N-representability conditions along a potential curve: starting from 6 electrons in 5 orbitals of the cation CN=C=[OH+]

We compare three geometries.
A. The cation C₂H₄NO⁺ (SMILES CN=C=[OH+], with its heavy atoms numbered from the left). Its heavy atoms lie in the xy plane. Bond lengths in Å: N–C3 1.15; C3–O 1.22.
B. The cation C₂H₄NO⁺, with its C3–O bond stretched from 1.22 to 1.45 Å. Its heavy atoms lie in the xy plane. Bond lengths in Å: N–C3 1.15.
C. The cation C₂H₄NO⁺, with its C3–O bond stretched from 1.22 to 2.55 Å. Its heavy atoms lie in the xy plane. Bond lengths in Å: N–C3 1.15.

We keep 6 electrons in 5 localized RHF/cc-pVDZ orbitals, and freeze the other 24. Filled in the mean field: 1 = σ(C3–O), 2 = π(N–C3), 3 = pz(O). Empty: 4 = π*(N–C3), 5 = σ*(C3–O).

H = Σ h_pq E_pq + ½ Σ (pq|rs)(E_pq E_rs − δ_qr E_ps), where E_pq = a_p†a_q + b_p†b_q, and a and b annihilate up and down electrons. Our bounds are for this finite model, defined by these rounded integrals, with h_pq = h_qp, (pq|rs) = (qp|rs) = (rs|pq) and all others zero. Repulsion integrals under 5 were replaced by their mean field. All energies are in millihartree. H leaves out the nuclear repulsion and the frozen electrons' energy, which change with the geometry, so only the gaps can be compared between geometries. Each integral is given at A/B/C.
h11 = −4409/−3786/−2563, h22 = −2627/−2544/−2273, h33 = −3415/−3190/−2686, h44 = −2458/−2320/−1979, h55 = −2852/−2908/−2665, h12 = 31/23/1, h14 = −19/−5/0, h15 = 242/209/75, h24 = 291/246/150, h25 = −7/−17/0, h45 = 35/2/1
(11|11) = 900/757/534, (11|22) = 359/342/340, (11|33) = 668/593/319, (11|44) = 464/426/425, (11|55) = 787/709/395, (22|22) = 565/565/562, (22|33) = 277/246/158, (22|44) = 524/529/522, (22|55) = 377/352/211, (33|33) = 730/747/826, (33|44) = 356/303/181, (33|55) = 624/602/650, (44|44) = 546/548/550, (44|55) = 476/435/252, (55|55) = 748/714/651
(12|12) = 10/10/18, (13|13) = 75/45/7, (14|14) = 23/27/52, (15|15) = 183/195/136, (24|24) = 145/149/145, (25|25) = 13/12/0, (34|34) = 5/0/0, (35|35) = 34/30/34, (45|45) = 40/34/13
(11|12) = −5/0/0, (11|14) = 9/5/0, (11|15) = −90/−46/96, (11|24) = −115/−105/−98, (11|25) = 6/8/0, (11|45) = 6/12/0, (22|15) = 63/77/88, (22|24) = 60/61/70, (22|25) = 0/−6/0, (22|45) = 5/0/0, (33|12) = −5/−6/0, (33|14) = 5/0/0, (33|15) = −147/−166/−177, (33|24) = −67/−56/−26, (33|25) = 0/6/0, (33|45) = 0/9/0, (44|15) = 63/90/118, (44|45) = 6/6/0, (55|14) = 6/0/0, (55|15) = −65/−56/−129, (55|24) = −113/−105/−46, (55|25) = 0/8/0, (55|45) = 7/11/0
(12|14) = −14/−16/−29, (12|15) = 5/6/0, (12|25) = 11/10/8, (12|45) = −18/−18/−14, (13|35) = −28/−26/−15, (14|25) = −16/−16/−12, (14|45) = 25/28/25, (15|24) = −26/−33/−35, (24|45) = 0/−5/0, (25|45) = −21/−18/−6

We want one set of conditions that bounds the energy E of the lowest singlet well at all three geometries. Which are needed where? The variational 2-RDM (two-electron reduced density matrix) lower bound, or bootstrap, is a semidefinite program. Its unknowns are the one- and two-body moments (expectation values), and it minimizes ⟨H⟩ under conditions that the true state meets. The moments that it finds, the minimizer, need not be those of any state. They can be taken real, and averaged over spin rotations and the changes of orbitals' signs that leave H unchanged. We start with the sum rules ⟨N⟩ = 6, ⟨E_pq N⟩ = 6⟨E_pq⟩ and ⟨S²⟩ = 0, and with ⟨O†O⟩ ≥ 0 for every O that removes two electrons (the P condition), adds two (Q) or moves one (G). At each step we try further conditions, going on to larger ones, up to a limit, if none gains much. We shortlist them by their results, and from that list keep the cheapest that lowers the largest gap at least nine tenths as much as the best.

For orbital 1, say, α1 = a1†a1, β1 = b1†b1, α1′ = 1 − α1, n1 = E11, m1 = 2 − n1, S1 is its spin, and z1, s1 and d1 project on zero, single and double occupation. Numbers are computed in floating point unless they are called proved. Proved bounds are rounded outwards. Unproved energies and gains can be off by 1 in their last digit, as we round them so that they add up. Working uses the printed numbers, an expectation value given without working uses the unrounded moments, and a 0 may be a small number rounded.

The upper bounds come from trial states. Their main configurations are given as the number of electrons in each orbital, with their weights rounded down.
At A, the lowest singlet eigenvector is at −13694.692, with 22200 97.5%, 20220 1.9%, 02202 0.37%, 11211 0.05%, 21210 0.04%, 22002 0.02%.
At B, the lowest singlet eigenvector is at −12403.602, with 22200 96.3%, 20220 2.2%, 02202 1.0%, 11211 0.15%, 21210 0.05%, 22002 0.04%.
At C, the lowest singlet eigenvector is at −9982.234, with 22200 79.1%, 02202 7.5%, 12201 7.2%, 20220 1.9%, 22002 1.6%, 11211 1.4%.

Step 1. P, Q and G leave gaps of 1.266, 2.074 and 20.527.

We look at A. We show a few of the moments, rounded, in units of 10⁻⁴. We mostly pick ones that differ a lot from the trial state's, or that a test below depends on.
moment | meaning | trial state | minimizer
m1m2 | holes in σ(C3–O) times holes in π(N–C3) | 9 | 41
m1n4 | holes in σ(C3–O) times electrons in π*(N–C3) | 11 | 43
m2n4 | holes in π(N–C3) times electrons in π*(N–C3) | 798 | 821
m2n5 | holes in π(N–C3) times electrons in σ*(C3–O) | 11 | 41
n4n5 | electrons in π*(N–C3) times electrons in σ*(C3–O) | 10 | 43
E51² | a pair from σ(C3–O) to σ*(C3–O) | −1230 | −1286
E41E52 | electrons from σ(C3–O) to π*(N–C3) and from π(N–C3) to σ*(C3–O) | 226 | 333
Against the trial state, the minimizer changes the terms of H that move no electrons by +1.33. Among the others, it saves most on moving a pair from σ(C3–O) to σ*(C3–O) (−1.01), then two electrons from σ(C3–O) and π(N–C3) to π*(N–C3) and σ*(C3–O) (−0.66), then a pair from π(N–C3) to π*(N–C3) (−0.47).

To find the numbered tests, we scan thousands of simple inequalities at the minimizer, and pick a few that it breaks, favouring short ones with a large estimated gain.

Erdahl's T1 condition is ⟨O†O + OO†⟩ ≥ 0 for any sum O of products of three annihilators. The three-body terms cancel.
(1) This tests the amplitude for moving two electrons from σ(C3–O) and π*(N–C3) to π(N–C3) and σ*(C3–O) with the T1 operators u = b1a2a4, v = a1b1a5 and w = a2b2a5, writing (u,v) for ⟨u†v + vu†⟩.
(u,u) = ⟨β1α2α4 + β1′α2′α4′⟩ = ⟨½ n4 + ¼ m1m2 − ¼ m1n4 − ¼ m2n4 − ⅓ S1·S2 − ⅓ S1·S4 + ⅓ S2·S4⟩ = ½(415) + ¼(41) − ¼(43) − ¼(821) − ⅓(−1) − ⅓(0) + ⅓(−3) ≈ 1.1
(v,v) = ⟨α1β1α5 + α1′β1′α5′⟩ = ⟨½ n5 + z1 − ½ m1n5⟩ = ½(94) + 44 − ½(177) = 2.5
(w,w) = ⟨α2β2α5 + α2′β2′α5′⟩ = ⟨½ n5 + z2 − ½ m2n5⟩ = ½(94) + 203 − ½(41) = 229.5
(u,v) = ⟨−a1†a5†a4a2⟩ = ⟨−⅙ E12E54 + ⅙ E52E14⟩ = −⅙(1) + ⅙(0) ≈ −0.2
(u,w) = ⟨−a5†b2†b1a4⟩ = ⟨−⅓ E21E54 − ⅙ E51E24⟩ = −⅓(134) − ⅙(−66) ≈ −34
(v,w) = ⟨a2†b2†b1a1⟩ = ⟨½ E21²⟩ = ½(45) = 22.5
For O = 6u − 3v + w, (O,O) = 36(1.1) + 9(2.5) + 229.5 − 36(−0.2) + 12(−34) − 6(22.5) ≈ −244, which is impossible. The trial state gives 65. Mixing in 244/309 ≈ 79% of the trial state would repair it, so alone it can close at most that much of the gap.

We look at B.
moment | meaning | trial state | minimizer
m1m2 | holes in σ(C3–O) times holes in π(N–C3) | 28 | 116
m1n4 | holes in σ(C3–O) times electrons in π*(N–C3) | 32 | 119
n4n5 | electrons in π*(N–C3) times electrons in σ*(C3–O) | 29 | 120
E51² | a pair from σ(C3–O) to σ*(C3–O) | −2083 | −2159
E21E54 | electrons from σ(C3–O) to π(N–C3) and from π*(N–C3) to σ*(C3–O) | 202 | 284
Against the trial state, the minimizer changes the terms of H that move no electrons by +2.40. Among the others, it saves most on moving a pair from σ(C3–O) to σ*(C3–O) (−1.48), then two electrons from σ(C3–O) and π(N–C3) to π*(N–C3) and σ*(C3–O) (−1.22), then a pair from π(N–C3) to π*(N–C3) (−1.16).
With K = n4 + n5 electrons excited, ⟨K(K − 1)⟩/⟨K⟩ would be 1 for double excitations alone. It is 1.02 in the trial state and 1.30 in the minimizer, whose excitations come in larger bunches.

(2) This tests the amplitude for moving two electrons from σ(C3–O) and π*(N–C3) to π(N–C3) and σ*(C3–O) with the T1 operators u = a1a4b5, v = a1b4a5 and w = a2a5b5.
(u,u) = ⟨α1α4β5 + α1′α4′β5′⟩ = ⟨½ m1 − ¼ m1n4 − ¼ m1n5 + ¼ n4n5 + ⅓ S1·S4 − ⅓ S1·S5 − ⅓ S4·S5⟩ = ½(251) − ¼(119) − ¼(502) + ¼(120) + ⅓(0) − ⅓(0) − ⅓(−1) ≈ 0.6
(v,v) = ⟨α1β4α5 + α1′β4′α5′⟩ = ⟨½ m1 − ¼ m1n4 − ¼ m1n5 + ¼ n4n5 − ⅓ S1·S4 + ⅓ S1·S5 − ⅓ S4·S5⟩ = ½(251) − ¼(119) − ¼(502) + ¼(120) − ⅓(0) + ⅓(0) − ⅓(−1) ≈ 0.6
(w,w) = ⟨α2α5β5 + α2′α5′β5′⟩ = ⟨½ m2 + d5 − ½ m2n5⟩ = ½(507) + 130 − ½(115) = 326
(u,v) = ⟨−a4†b5†b4a5⟩ = ⟨⅔ S4·S5⟩ = ⅔(−1) ≈ −0.7
(u,w) = ⟨a2†a5†a4a1⟩ = ⟨⅙ E21E54 − ⅙ E51E24⟩ = ⅙(284) − ⅙(−140) ≈ 71
(v,w) = ⟨−a2†b5†b4a1⟩ = ⟨−⅓ E21E54 − ⅙ E51E24⟩ = −⅓(284) − ⅙(−140) ≈ −71
For O = 3u − 3v − w, (O,O) = 9(0.6) + 9(0.6) + 326 − 18(−0.7) − 6(71) + 6(−71) ≈ −503, which is impossible. The trial state gives 41.

We look at C. The unit is now 10⁻³.
moment | meaning | trial state | minimizer
d4 | π*(N–C3) doubly occupied | 26 | 52
m3 | holes in pz(O) | 33 | 237
m3n5 | holes in pz(O) times electrons in σ*(C3–O) | 66 | 444
S1·S4 | spin correlation of σ(C3–O) and π*(N–C3) | 1 | 17
E42² | a pair from π(N–C3) to π*(N–C3) | −309 | −381
Against the trial state, the minimizer changes the terms of H that move no electrons by −2.12. Among the others, it saves most on moving a pair from π(N–C3) to π*(N–C3) (−10.52), then an electron from σ(C3–O) to σ*(C3–O) (−5.28), then a pair from σ(C3–O) to π*(N–C3) (−5.06).
⟨K(K − 1)⟩/⟨K⟩ is 1.33, against 0.88 in the trial state.

(3) W = S3·S4 − 3 S1·S4 vanishes unless π*(N–C3) has an unpaired electron. If only orbital 3 has one too, W ≥ −¾, and if only 1 has, W ≥ −¾. If both have, W is −½ in the quartet and ½ ± ½√13 in the doublets. So, rounding down, W ≥ −(11/8) s4.
⟨(11/8) s4 + S3·S4 − 3 S1·S4⟩ = (11/8)(27) + (−28) − 3(17) ≈ −42, which is impossible. The trial state gives 21.5. So alone it can close at most 42/63.5 ≈ 66% of the gap.

(4) An odd number of electrons in pz(O) and σ*(C3–O) leaves a net spin. With Y = m3 − n5 + 1 and T = 2 S1 + S3 + S5, Y + 2Tz is odd, so its square is at least 1, and averaging over rotations gives 3Y² + 4T² ≥ 3.
⟨Y²⟩ = ⟨1 + 3 m3 − n5 + 2 z3 + 2 d5 − 2 m3n5⟩ = 1000 + 3(237) − 483 + 2(39) + 2(196) − 2(444) = 810
⟨T²⟩ = ⟨3 s1 + ¾ s3 + ¾ s5 + 4 S1·S3 + 4 S1·S5 + 2 S3·S5⟩ = 3(106) + ¾(159) + ¾(92) + 4(−47) + 4(−52) + 2(−22) ≈ 66
⟨3Y² + 4T² − 3⟩ = 3(810) + 4(66) − 3000 = −306, which is impossible. The trial state gives 147. So alone it can close at most 306/453 ≈ 68% of the gap.

T2 is like T1, but for products of a creator followed by two annihilators. Braces limit O to some orbitals. Three sets in braces give the orbitals for each of O's three factors. Doublet or quartet limits O to that spin. We can ask that a few orbitals have a positive reduced density matrix, with only the electron numbers and spins that the other orbitals can complete. Its higher moments are new unknowns, shared with any other condition on those orbitals.
A condition's cost is its number of Lagrange multipliers: one for an equation or inequality, and r(r + 1)/2 for each spin block with r rows, which makes 1000 for P, Q and G. Its gain is the rise in the bound when we add it and solve again.
To search for good orbitals for a type of condition, we estimate the gains of many choices at one geometry, solve with up to three of the most promising, and list the best at that geometry. Other candidates may just take the orbitals of a numbered test. In all we solve with 23 conditions, and list 15.
condition | cost | gain at A | gain at B | gain at C | largest gap
(1) alone | 1 | 0.386 | 0.901 | 0.000 | 20.527
(3) alone | 1 | 0.000 | 0.000 | 0.495 | 20.032
(4) alone | 1 | 0.000 | 0.000 | 1.671 | 18.856
(1) with any coefficients | 6 | 0.418 | 1.084 | 2.154 | 18.373
(2) with any coefficients | 6 | 0.173 | 0.596 | 0.189 | 20.338
T2 on {1,5}†{2}{4} | 13 | 0.070 | 0.157 | 0.121 | 20.406
density matrix of {1,2} | 15 | 0.007 | 0.009 | 0.000 | 20.527
density matrix of {1,4} | 15 | 0.000 | 0.000 | 0.547 | 19.980
T1 on {5}{1,2}{4,5} | 24 | 0.200 | 0.617 | 0.312 | 20.215
(4) for every choice of orbitals | 30 | 0.000 | 0.000 | 2.037 | 18.490
T1 on {1,2,4} | 37 | 0.109 | 0.225 | 2.769 | 17.758
T2 on {1,4} | 39 | 0.000 | 0.000 | 0.225 | 20.302
T2 on {1,5}†{3}{1,5} | 46 | 0.001 | 0.000 | 6.340 | 14.187
quartet T1 | 55 | 0.000 | 0.000 | 0.000 | 20.527
(3) for every choice of orbitals | 60 | 0.003 | 0.007 | 0.707 | 19.820
We keep T2 on {1,5}†{3}{1,5}, and the gaps become 1.265, 2.074 and 14.187.

Step 2. The largest gap is at C.
moment | meaning | trial state | minimizer
d4 | π*(N–C3) doubly occupied | 26 | 48
m3 | holes in pz(O) | 33 | 179
m3n5 | holes in pz(O) times electrons in σ*(C3–O) | 66 | 329
n4n5 | electrons in π*(N–C3) times electrons in σ*(C3–O) | 33 | 174
E41² | a pair from σ(C3–O) to π*(N–C3) | −49 | −220
⟨K(K − 1)⟩/⟨K⟩ is 1.38, against 0.88 in the trial state.

(5) An odd number of electrons in π(N–C3), pz(O), π*(N–C3) and σ*(C3–O) leaves a net spin. With Y = m2 − m3 − n4 + n5 − 1 and T = S2 + S3 + S4 + S5, Y + 2Tz is odd, so 3Y² + 4T² ≥ 3.
⟨Y²⟩ = ⟨1 − m2 + 3 m3 + 3 n4 − n5 + 2 z2 + 2 z3 + 2 d4 + 2 d5 − 2 m2m3 − 2 m2n4 + 2 m2n5 + 2 m3n4 − 2 m3n5 − 2 n4n5⟩ = 759
⟨T²⟩ = ⟨¾ s2 + ¾ s3 + ¾ s4 + ¾ s5 + 2 S2·S3 + 2 S2·S4 + 2 S2·S5 + 2 S3·S4 + 2 S3·S5 + 2 S4·S5⟩ = 56
⟨3Y² + 4T² − 3⟩ = 3(759) + 4(56) − 3000 = −499, which is impossible. The trial state gives 19.

(6) The spin of π*(N–C3) can't pair fully with pz(O) and σ*(C3–O) at once. They have spin j ≤ 1, and its product with a spin ½ is at least −(j + 1)/2. So S4·(S3 + S5) ≥ −s4.
⟨s4 + S3·S4 + S4·S5⟩ = 24 + (−22) + (−15) = −13, which is impossible. The trial state gives 7.9.

We solve with 12 conditions, and list 7.
condition | cost | gain at A | gain at B | gain at C | largest gap
(5) alone | 1 | 0.000 | 0.000 | 2.788 | 11.399
T2 on {1,5}†{2}{2,4} | 24 | 0.453 | 0.984 | 0.565 | 13.622
(6) for every choice of orbitals | 30 | 0.002 | 0.006 | 1.158 | 13.029
(5) for every choice of orbitals | 30 | 0.000 | 0.000 | 2.788 | 11.399
T2 on {2,4} | 39 | 0.000 | 0.000 | 0.076 | 14.111
quartet T1 | 55 | 0.000 | 0.000 | 0.000 | 14.187
density matrix of {1,3,5} | 91 | 0.024 | 0.041 | 8.668 | 5.519
We keep the density matrix of {1,3,5}, and the gaps become 1.241, 2.033 and 5.519.

Step 3. The largest gap is at C. The unit is now 10⁻⁴.
moment | meaning | trial state | minimizer
d4 | π*(N–C3) doubly occupied | 258 | 356
m3 | holes in pz(O) | 331 | 811
m1n4 | holes in σ(C3–O) times electrons in π*(N–C3) | 348 | 688
S3·S5 | spin correlation of pz(O) and σ*(C3–O) | 0 | −166
E42² | a pair from π(N–C3) to π*(N–C3) | −3085 | −3392
⟨K(K − 1)⟩/⟨K⟩ is 1.05, against 0.88 in the trial state.

(7) This tests the amplitude for moving two electrons from σ(C3–O) and π*(N–C3) to π(N–C3) and σ*(C3–O) with the T1 operators u = b1a2a4, v = a1a4b4 and w = a2b2a5.
(u,u) = ⟨β1α2α4 + β1′α2′α4′⟩ = ⟨½ n4 + ¼ m1m2 − ¼ m1n4 − ¼ m2n4 − ⅓ S1·S2 − ⅓ S1·S4 + ⅓ S2·S4⟩ = 11
(v,v) = ⟨α1α4β4 + α1′α4′β4′⟩ = ⟨½ m1 + d4 − ½ m1n4⟩ = 1280
(w,w) = ⟨α2β2α5 + α2′β2′α5′⟩ = ⟨½ n5 + z2 − ½ m2n5⟩ = 1672
(u,v) = ⟨a1†b4†b1a2⟩ = ⟨−⅙ E42m1 + ⅓ E41E12⟩ = 171
(u,w) = ⟨−a5†b2†b1a4⟩ = ⟨−⅓ E21E54 − ⅙ E51E24⟩ = −225
(v,w) = 0
For O = 7u − v + w, (O,O) = 49(11) + 1280 + 1672 − 14(171) + 14(−225) − 2(0) = −2053, which is impossible. The trial state gives 856.

(8) The spin of σ(C3–O) can couple to π*(N–C3) only while that holds one electron, and S1·S4 is −¾ in a singlet and ¼ in a triplet. So S1·S4 ≤ ¼ s4.
⟨¼ s4 − S1·S4⟩ = ¼(91) − 47 = −24.25, which is impossible. The trial state gives 34.

T2′ extends T2 by letting each of its two squares add its own single annihilators, on any of the same orbitals, to O.
We solve with 12 conditions, and list 6.
condition | cost | gain at A | gain at B | gain at C | largest gap
density matrix of {1,4} | 15 | 0.000 | 0.000 | 0.308 | 5.211
(8) for every choice of orbitals | 20 | 0.000 | 0.000 | 0.308 | 5.211
T2 on {1,4} | 39 | 0.000 | 0.000 | 0.088 | 5.431
T2′ on {1,2} | 81 | 0.001 | 0.001 | 0.000 | 5.519
T1 on {1,2}{2,4}{4,5} | 88 | 0.863 | 1.516 | 2.603 | 2.916
density matrix of {1,2,4} | 91 | 0.490 | 0.892 | 3.401 | 2.118
We keep the density matrix of {1,2,4}, and the gaps become 0.751, 1.141 and 2.118.

The non-parallelity error, the largest gap less the smallest, has gone from 19.261 to 1.367. For comparison, P, Q and G would leave 0.067, 0.115 and 8.917 with all of T1 at a cost of 875, or 0.001, 0.005 and 1.377 with all of T2′ at a cost of 10455.

For the conditions that we kept, the Lagrange multipliers write H as a constant plus terms with nonnegative expectation values (a sum-of-squares certificate, too long to print). Rounding them and the trial states, checking in exact arithmetic and rounding the result outwards proves −13695.444 ≤ E(A) ≤ −13694.691, −12404.744 ≤ E(B) ≤ −12403.602 and −9984.353 ≤ E(C) ≤ −9982.233.
Evaluating the certificate in the trial state shows where the remaining gap at C is, rounded so as to add up: 0.344 in P, 0.394 in Q, 0.991 in G, 0.147 in the density matrix of {1,3,5} and 0.242 in the density matrix of {1,2,4}. The other condition has under 0.001.